³¹Al in the d5/2–s1/2–d3/2 shell model with a Gaussian force, spin 1/2

³¹Al is modelled as five protons and ten neutrons outside an inert ¹⁶O core, in the finite basis of the orbits 0d5/2, 1s1/2 and 0d3/2 at ε = 0, 0.9 and 5.1 MeV. They interact only through the force v exp(−r₁₂²/(0.8 b)²), for oscillator orbitals of length b, with v = −40, −40, 8 and 8 MeV in triplet-even, singlet-even, triplet-odd and singlet-odd states. Bound E, the lowest of the 572 levels with spin I = 1/2.

Bounds are rounded outwards (lower ones down, upper ones up). Gaps come from the printed numbers.

Diagonal elements of the interaction V, in MeV:
d5/2–d5/2, J = 0…5: −2.22, −1.17, −0.57, −0.91, −0.28, −1.87
d5/2–s1/2, J = 2, 3: −0.59, −1.74 (T = 0) and −0.97, 0.17 (T = 1)
d5/2–d3/2, J = 1…4: −2.88, −1.48, −0.77, −1.87 (T = 0) and 0.29, −0.18, 0.12, −1.47 (T = 1)
s1/2–s1/2, J = 0, 1: −2.06, −2.06
s1/2–d3/2, J = 1, 2: −1.74, −0.97 (T = 0) and 0.17, −0.59 (T = 1)
d3/2–d3/2, J = 0…3: −1.38, −1.04, −0.32, −1.54
Between J = 0 pairs in d5/2, s1/2, d3/2, V ≈ [−2.22, −0.76, −2.05; −0.76, −2.06, −0.62; −2.05, −0.62, −1.38].

Average over all determinants of protons (d5/2)⁵, neutrons (d5/2)⁶ (s1/2)² (d3/2)². Pair counts times means of the unrounded V, isospin 0 then 1, are 17.5·(−1.448) + 37.5·(−0.504) for d5/2–d5/2, 5·(−1.259) + 17·(−0.305) for d5/2–s1/2, 5·(−1.593) + 17·(−0.516) for d5/2–d3/2, 1·(−2.058) for s1/2–s1/2, 4·(−0.305) for s1/2–d3/2 and 1·(−0.496) for d3/2–d3/2. With Σε = 12, this centroid, taken without regard to spin, is −64.23.

H is the sum over 105 pairs of V + (ε₁ + ε₂)/14, whose lowest eigenvalues, with their (J, T), are at least −4.075 (0, 1), −4.061 (1, 0), −2.484 (3, 0) and −2.353 (2, 1). So E ≥ 105·(−4.075) ≥ −427.88. By Sasaki's bound one pair state holds at most (15 − 1)/2 = 7 pairs, so filling the multiplets gives E ≥ 21·(−4.075) + 21·(−4.061) + 49·(−2.484) + 14·(−2.353) ≥ −325.52.

Minimizing ⟨H⟩ over two-body density matrices that obey necessary conditions gives a lower bound. Coupled to good angular momentum, the matrix has 63 entries, with ⟨I²⟩ = 3/4 and ⟨T²⟩ ≥ 35/4. D, Q and G require ⟨O†O⟩ ≥ 0 for O = aa, a†a† and a†a, and T1 and T2 require ⟨O†O + OO†⟩ ≥ 0 for a†a†a† and a†a†a, in blocks labelled by the rank and isospin of O. Where a row's optimum clearly violates a block not yet imposed, one is named. The last row gives up isospin averaging, to fix exactly Z = 5 valence protons.
conditions | blocks, largest size | E ≥ | gap | violated eigenvalue | time
D | 10, 5 | −317.86 | 5097% | G(1, 0): −15 | 30 ms
DQ | 20, 5 | −141.34 | 1480% | G(1, 0): −2.8 | 30 ms
DG | 22, 8 | −81.29 | 250% | Q(3, 0): −0.23 | 60 ms
DQG | 32, 8 | −77.81 | 178% | T2(1/2, 1/2): −0.22 | 90 ms
+T1 | 45, 22 | −77.06 | 163% | T2(3/2, 1/2): −0.13 | 0.2 s
+T2 | 60, 66 | −73.84 | 97% | – | 1 s
+sharp Z | 64, 130 | −71.01 | 39% | – | 13 s
From above, diagonalization (6,457 states, 1 s) gives −69.11. So −71.01 ≤ E ≤ −69.11 MeV, with the lower bound from the +sharp Z row, whose own certificate isn't printed. Gaps to that upper bound are shares of 4.88 MeV, the trial state's gain below the centroid.

In the trial state, the DQG certificate's squares make up its gap of 8.70 MeV (G 83%, Q 15%, D 2%). Of its 12 G blocks, these matter most. Listed, from unrounded values, are the lowest eigenvalue at the DQ optimum, the MeV lost if the block is dropped, its squares' value in the trial state, and the main transitions in its leading square.
block | eigenvalue | loss | value | transitions
(1, 0) | −2.81 | 18 | 0.87 | 64% d3/2→d5/2, 11% s1/2→s1/2, 9% d3/2→d3/2
(3, 0) | −2.26 | 3.5 | 0.98 | 46% d3/2→d5/2, 18% s1/2→d5/2, 16% d5/2→d5/2
(2, 0) | −2.52 | 2.9 | 0.96 | 53% d3/2→d5/2, 26% d3/2→s1/2, 6% d3/2→d3/2
(1, 1) | −0.95 | 1.7 | 2.96 | 51% d3/2→d5/2, 16% d5/2→d5/2, 14% s1/2→s1/2
(2, 1) | −0.57 | 0.60 | 1.46 | 28% d3/2→s1/2, 27% s1/2→d5/2, 13% d3/2→d3/2

The orbits' occupations (uncertified), and the number of pairs in the fullest J = 0 isotriplet:
optimum | d5/2 | s1/2 | d3/2 | pairs
DQ | 7.89 | 2.39 | 4.71 | 23.30
DQG | 8.98 | 2.83 | 3.19 | 2.31
+T1 | 8.93 | 2.79 | 3.28 | 2.54
+T2 | 9.49 | 2.99 | 2.52 | 2.79
diagonalization | 9.70 | 2.90 | 2.40 | 2.75

With ⟨H⟩ ≤ −69.11 added, the last rung proves that the lowest state has, on average, 8.27 to 10.71 nucleons in d5/2, 1.51 to 3.97 in s1/2 and 2.01 to 3.49 in d3/2. So d5/2 holds at least 0.29 fewer than the 11 of simple filling.